Anisotropic Rabi model with a Stark term and a Kerr term: which of two sectors lies lower

A doublet (σz = ±1, σ₊ = σ₋† = |↑⟩⟨↓|) couples to an untruncated oscillator a. In units of a's quantum,
H = a†a + 0.1σz − 0.1σz a†a + 0.02a†²a² + 0.8(aσ₊ + a†σ₋) + 0.2(a†σ₊ + aσ₋).
E₁ is the lowest energy among the states that H connects to |0,↓⟩ (no quanta), and E₂ the same for |0,↑⟩. Enclose E₂ − E₁.

Bounds are rounded outwards (lower ones down, upper ones up), and pivots are rounded down. Gaps come from the printed numbers.

First sector. aσ₊ annihilates |0,↓⟩, and a†σ₊ and a†σ₋ alternately generate |0,↓⟩, |1,↑⟩, |2,↓⟩, |3,↑⟩, |4,↓⟩, …. In this chain d(n) = ⟨n|H|n⟩ and β(n) = ⟨n−1|H|n⟩², counting sites from 0.
|2j,↓⟩: d(2j) = 2j − 0.1 + 0.1(2j) + 0.02(2j)(2j−1) = 0.08j² + 2.16j − 0.1, β(2j) = 0.64(2j).
|2j+1,↑⟩: d(2j+1) = (2j+1) + 0.1 − 0.1(2j+1) + 0.02(2j+1)(2j) = 0.08j² + 1.84j + 1, β(2j+1) = 0.04(2j+1).
Thus d = −0.1, 1, 2.14, 2.92, 4.54, 5, 7.1, 7.24, … and β = 0, 0.04, 1.28, 0.12, 2.56, 0.2, 3.84, 0.28, ….

Second sector. aσ₋ annihilates |0,↑⟩, and a†σ₋ and a†σ₊ alternately generate |0,↑⟩, |1,↓⟩, |2,↑⟩, |3,↓⟩, |4,↑⟩, ….
|2j,↑⟩: d(2j) = 2j + 0.1 − 0.1(2j) + 0.02(2j)(2j−1) = 0.08j² + 1.76j + 0.1, β(2j) = 0.04(2j).
|2j+1,↓⟩: d(2j+1) = (2j+1) − 0.1 + 0.1(2j+1) + 0.02(2j+1)(2j) = 0.08j² + 2.24j + 1, β(2j+1) = 0.64(2j+1).
Thus d = 0.1, 1, 1.94, 3.32, 3.94, 5.8, 6.1, 8.44, … and β = 0, 0.64, 0.08, 1.92, 0.16, 3.2, 0.24, 4.48, ….

In the second sector, ψ = (20, −12, 2, −1) has Σψ² = 549 and Σdψ² = 40 + 144 + 7.76 + 3.32 = 195.08, and the links subtract 2(240√0.64 + 24√0.08 + 2√1.92) ≥ 403.11, so ⟨H⟩ ≤ (195.08 − 403.11)/549 ≤ −0.378. For any weight q > 0, a link can lower the energy by at most qψ(n)² + (β/q)ψ(n−1)², by a completed square. So H ≥ diag R, with R(n) = d(n) − q(n) − β(n+1)/q(n+1) and q(0) = 0. In the first sector, q(2j) = 2j and q(2j+1) = 0.8(2j+1) give
R(2j) = 0.08j² + 2.16j − 0.1 − 2j − 0.05 = 0.08j² + 0.16j − 0.15,
R(2j+1) = 0.08j² + 1.84j + 1 − 0.8(2j+1) − 0.64 = 0.08j² + 0.24j − 0.44.
Beyond site 3, R(n) ≥ R(5) = 0.36 ≥ x = −0.168, so there the pivots of H − x, eliminated inwards by p(n) = d(n) − x − β(n+1)/p(n+1), are at least q(n). From q(4) = 4, rounding down:
p(3): 3.088 − 2.56/4 → 2.448
p(2): 2.308 − 0.12/2.448 → 2.258
p(1): 1.168 − 1.28/2.258 → 0.601
p(0): 0.068 − 0.04/0.601 → 0.001
All are positive, so E₁ ≥ −0.168 > −0.378 ≥ E₂.

Conversely, for E₁, ψ = (50, −17, 8, −1) has Σψ² = 2854 and Σdψ² = −250 + 289 + 136.96 + 2.92 = 178.88, and the links subtract 2(850√0.04 + 136√1.28 + 8√0.12) ≥ 653.2, so ⟨H⟩ ≤ (178.88 − 653.2)/2854 ≤ −0.166. For E₂, q(2j) = 0.8(2j) and q(2j+1) = 2j+1 give
R(2j) = 0.08j² + 1.76j + 0.1 − 0.8(2j) − 0.64 = 0.08j² + 0.16j − 0.54,
R(2j+1) = 0.08j² + 2.24j + 1 − (2j+1) − 0.05 = 0.08j² + 0.24j − 0.05.
Beyond site 3, R(n) ≥ R(4) = 0.1 ≥ x = −0.381, and from q(4) = 3.2:
p(3): 3.701 − 0.16/3.2 → 3.651
p(2): 2.321 − 1.92/3.651 → 1.795
p(1): 1.381 − 0.08/1.795 → 1.336
p(0): 0.481 − 0.64/1.336 → 0.001
Hence 0.21 ≤ E₁ − E₂ ≤ −0.166 + 0.381 = 0.215.

With more digits, and the two gaps' sum relative to the splitting of about 0.213:
last site kept | E₁ | E₂ | both gaps/splitting | decided | time
1 | [−0.175, −0.135] | [−0.381, −0.367] | 0.25 | yes | 5 ms
2 | [−0.1668, −0.1655] | [−0.3803, −0.3768] | 0.023 | yes | 5 ms
3 | [−0.16670, −0.16644] | [−0.379456, −0.379409] | 0.0014 | yes | 7 ms
4 | [−0.1666535, −0.1666507] | [−0.3794498, −0.3794437] | 4.2e-5 | yes | 6 ms
So −0.2127991 ≤ E₂ − E₁ ≤ −0.2127902 from the last row, against 0.2 without the coupling. The last row's upper states have ⟨a†a⟩ ≈ 0.148 and ⟨σz⟩ ≈ −0.804, against ⟨a†a⟩ ≈ 0.278 and ⟨σz⟩ ≈ 0.474 (uncertified).

With the couplings scaled by λ:
λ | E₂ − E₁
0.25 | [0.159, 0.160]
0.5 | [0.0568, 0.0569]
0.75 | [−0.0771, −0.0770]
1 | [−0.213, −0.212]
1.25 | [−0.311, −0.310]
1.5 | [−0.330, −0.329]
2 | [−0.232, −0.231]
Both levels are continuous in λ, so they cross between λ = 0.5 and 0.75.